Quantum free energy of a crystal with the fluorite structure at T = 1/10

An infinite crystal has lattice vectors (0, 2, 2), (2, 0, 2) and (2, 2, 0), with A of mass 4 at (0, 0, 0) and B of mass 1 at (1, 1, 1), (3, 3, 3). Each pair along a unit vector n has energy ½κ(n·(u − u′))² in its displacements, with κ = 1 at distance √3 and κ = 1 at distance 2. With ħ and Boltzmann's constant 1, bound W, the excess of the quantum over the classical free energy per mode.

Bounds are rounded outwards (lower ones down, upper ones up), and the gaps between them come from the printed numbers.

W is the mean of g = T ln(sinh y/y), y = 5√x, over the eigenvalues x = ω² of D, the matrix of force constants with each row divided by the mass of its site. As a sum of T ln(1 + x/ν²) over Matsubara frequencies ν, g(x) has derivatives of alternating sign. Since (a − b)² ≤ 2a² + 2b² for each spring, x is at most twice the highest ω² of one atom with the rest clamped, so x ≤ 20/3.

Site A has eight springs of 1 to mass 1, so its own block of D has eigenvalues 2/3, 2/3, 2/3 and it adds to tr D² 3×(2/3)² + 8×1/4 = 10/3.
Each of the two sites B has four springs of 1 to mass 4 and six springs of 1 to mass 1, so its own block of D has eigenvalues 10/3, 10/3, 10/3 and it adds to tr D² 3×(10/3)² + 4×1/4 + 6×1 = 121/3.

For k = 0, 1, …, the moments mₖ = ⟨xᵏ⟩ begin 1, 22/9, 28/3, 3322/81, 46606/243, 677137/729, 20113837/4374, 151614121/6561. The means of (20/3 − x)xᵏ begin 38/9, 188/27, 1718/81, 19834/243, 254983/729, 258209/162.

A Gauss, Radau or Lobatto rule replaces the spectrum by a few weighted nodes with the same moments up to order K, fixing none, one or both ends of x's range as nodes. The others are the roots of a polynomial that is orthogonal under the weight which vanishes at those ends. The rule integrates a Hermite interpolant of g, whose remainder has one sign, so rules with a node at 0 give lower bounds and the others upper bounds.
K = 1: Lobatto gives (19/30) g(0) + (11/30) g(20/3), so W ≥ 0.354.
   Gauss gives g(22/9), so W ≤ 0.507.
K = 2: Radau gives (68/189) g(0) + (121/189) g(42/11), so W ≥ 0.435.
   Radau gives (361/429) g(94/57) + (68/429) g(20/3) ≈ 0.326 + 0.153, so W ≤ 0.479.
K = 3: Lobatto gives (499/1718) g(0) + 0.6314 g(859/282) + (479/6126) g(20/3) ≈ 0 + 0.3704 + 0.0755, so W ≥ 0.445.
   Gauss, from the roots of 1224x² − 6633x + 4790, gives 0.5716 g(0.8580) + 0.4284 g(4.561) ≈ 0.1375 + 0.3263, so W ≤ 0.464.
K = 4: Radau, from the roots of 21555x² − 141141x + 177257, gives 0.1886 g(0) + 0.47286 g(1.694) + 0.33856 g(4.8537) ≈ 0 + 0.1864 + 0.2682, so W ≥ 0.4546.
   Radau, from the roots of 67365x² − 323031x + 194317, gives 0.5108 g(0.7053) + 0.45694 g(4.0900) + 0.03230 g(20/3) ≈ 0.1058 + 0.3247 + 0.0312, so W ≤ 0.4617.
K = 5: Lobatto, from the roots of 3497706x² − 20792988x + 22336619, gives 0.1593 g(0) + 0.44818 g(1.407) + 0.37732 g(4.537) + 0.015248 g(20/3) ≈ 0 + 0.1550 + 0.2864 + 0.0147, so W ≥ 0.4561.
   Gauss, from the roots of 5414958x³ − 44614314x² + 94155099x − 35836774, gives 0.3966 g(0.4859) + 0.33849 g(2.6903) + 0.26489 g(5.0629) ≈ 0.06118 + 0.18291 + 0.21554, so W ≤ 0.4597.

Gaps are relative to the last row's midpoint, W ≈ 0.459, and some odd K are skipped.
K | W ≥ | W ≤ | gap/W
6 | 0.4580 | 0.4594 | 0.31%
7 | 0.45840 | 0.45911 | 0.15%
8 | 0.45883 | 0.45907 | 0.052%
10 | 0.458955 | 0.459014 | 0.013%
12 | 0.458974 | 0.458992 | 0.0039%
These rules and 12 exact moments took 1 s. The Wigner–Kirkwood series begins 55/54 − 175/54 + 1038125/45927 − 10403125/52488 ≈ −177.8, with growing terms. Over a range of T, K = 8 gives:
T | W ≥ | W ≤
2/5 | 0.218480 | 0.218481
1/5 | 0.341546 | 0.341554
1/10 | 0.45883 | 0.45907
1/20 | 0.5498 | 0.5511
1/40 | 0.6120 | 0.6143

Doubling the mass of every A changes the moments to 1, 7/3, 9, 1063/27, 88787/486, …, and K = 12 then gives 0.434232 ≤ W′ ≤ 0.434248. The reduced isotopic partition-function ratio r per A has ln r = 9(W − W′)/T, so 2.2253 ≤ ln r ≤ 2.2284, where Bigeleisen and Mayer's first-order formula gives 4.17.